Bounds on the magnetization of the Kondo lattice model on the cross-linked ladder at n = 1/4

Spin-½ electrons move on an infinite one-dimensional lattice with sites A and B in each cell. Each site i also has a localized spin ½, labelled i′. Each cell's bonds, with the far end's cell offset in brackets, are of three types:
  α (legs): A–A(1), B–B(1), with t = 1
  β (rungs): A–B, with t = 1
  γ (diagonals): A–B(1), B–A(1), with t = −0.5
Each site has five bonds.

  H = −Σ_bonds t T_ij + Σ_sites J_K S_i·S_i′,

with T_ij = Σ_σ (c†_iσ c_jσ + h.c.), n_i = n_i↑ + n_i↓ and S_i the spin at i. Here J_K = 1.5. There are n = 1/4 electrons per site, or 1/2 per cell. Let m be twice the total Sᶻ per site, and e(m) the lowest energy per site at that m. How large can m be in a ground state, with and without a field term −b m?

Bounds are rounded outwards (lower ones down, upper ones up), and the lines' intercepts down; a tiny safety margin can shift even round values. Percentages come from the printed numbers, and the percentage of saturation is rounded up.

Lower bounds come from Anderson's argument. In a symmetry-averaged state equivalent terms have equal means, so one cell of H − μ Σ n_i − 2bSᶻ has the same mean as any cluster operator h with the same total coefficient for each type of term. That mean is at least the lowest level of h over all particle numbers. All sites are equivalent. The coefficients are optimized on the sites A0 B0 A1, and then on A0 B0 A1 B1, in 0.8 s a point. Sites are named by position, so B1 is site B of cell 1. Upper bounds are from matrix-product states of bond dimension up to 56. The gap between the two is given relative to the energy 0.376 that the lowest trial state gains over uncorrelated sites, filled at random so as to minimize just the on-site terms. These have energy −0.281.

At m = 1/4, with sites numbered from 1 as listed, the coefficients on three sites, at μ = −3.3 and b = 0, round to
  h = −2 T_13 − T_12 + T_23 + 1.5 S_1·S_1′ + 1.5 S_3·S_3′ + 2.97 n_1 + 0.65 n_2 + 2.98 n_3.
With 0, 1, 2, … electrons the lowest levels are about 0.000, 0.002, 0.08, 0.57, 2.16, 7.03, 13.20. The proved minimum gives e ≥ [−0.0001 − 3.3 × 0.5]/2 ≥ −0.826. A separate certificate, not shown, has less rounded coefficients, and its own minimum over all particle numbers gives −0.825.

At m = 1, the coefficients on three sites, at μ = −2.49 and b = 0.62, round to
  h = −2 T_13 − T_12 + T_23 + 1.5 S_1·S_1′ + 1.5 S_3·S_3′ + 2.24 n_1 + 0.5 n_2 + 2.24 n_3 − 1.24 Sᶻ_1 − 1.24 Sᶻ_3 − 1.24 Sᶻ_1′ − 1.24 Sᶻ_3′.
The levels are about −1.240, −1.245, −1.246, −1.201, −0.77, 3.78, 8.72. The proved minimum gives e ≥ [−1.2456 − 2.49 × 0.5 + 0.62 × 2]/2 ≥ −0.626. A separate certificate with less rounded coefficients gives −0.624.

The table's other lower bounds, including all those on 4 sites, come from separate certificates that are not shown. Unless stated otherwise, what follows uses the better lower bound in each row. Full polarization is m = 5/4. Each certificate holds at every m, as a line of slope b below e(m).
m | lower bound, 3 sites | lower bound, 4 sites | upper bound | gap | the better bound's line
0 | −0.825 | −0.724 | −0.657 | 18% | −0.724
1/4 | −0.825 | −0.724 | −0.653 | 19% | −0.725 + 0.001m
1/2 | −0.808 | −0.719 | −0.653 | 18% | −0.73 + 0.021m
3/4 | −0.779 | −0.714 | −0.655 | 16% | −0.967 + 0.337m
1 | −0.624 | −0.560 | −0.520 | 11% | −1.174 + 0.614m
5/4 | −0.470 | −0.407 | −0.366 | 11% | –
At full polarization any large enough b will do, so no line is listed.

Without a field, no line may lie above a trial energy at the ground state's m. Here the state with m = 0 reaches −0.657, so m ≤ (−0.657 + 1.174)/0.614 ≤ 0.85. That is 68% of saturation at most. By convexity and spin reversal e(0) is the minimum, so full polarization costs at least −0.407 + 0.657 = 0.25 and at most −0.366 + 0.724 = 0.358 per site. To beat the state with m = 3/4, saturation needs b ≥ (−0.407 + 0.655)/0.5 ≥ 0.496.

In a field, m minimizes e − bm. A line a + sm and a trial value Φ of e − bm then require a + (s − b)m ≤ Φ.
  At b = 0.1 the state with m = 3/4 reaches −0.730, so m ≥ (−0.730 + 0.724)/(0 − 0.1) ≥ 0.06 and m ≤ (−0.730 + 1.174)/(0.614 − 0.1) ≤ 0.87.
  At b = 0.2 the state with m = 3/4 reaches −0.805, so m ≥ (−0.805 + 0.730)/(0.021 − 0.2) ≥ 0.41 and m ≤ (−0.805 + 1.174)/(0.614 − 0.2) ≤ 0.90.
  At b = 0.4 the state with m = 3/4 reaches −0.955, so m ≥ (−0.955 + 0.730)/(0.021 − 0.4) ≥ 0.59 and m ≤ (−0.955 + 1.174)/(0.614 − 0.4) ≤ 1.03.
  At b = 0.5 the state with m = 3/4 reaches −1.030, so m ≥ (−1.030 + 0.730)/(0.021 − 0.5) ≥ 0.62.

Convexity also brackets the field that holds a given m between chords (lower limits under 0.01 are left out):
  m = 1/4: b ≤ (−0.655 + 0.724)/0.5 ≤ 0.14
  m = 1/2: b ≤ (−0.655 + 0.719)/0.25 ≤ 0.26
  m = 3/4: b ≤ (−0.366 + 0.714)/0.5 ≤ 0.70
  m = 1: b ≥ (−0.560 + 0.655)/0.25 ≥ 0.38 and b ≤ (−0.366 + 0.560)/0.25 ≤ 0.78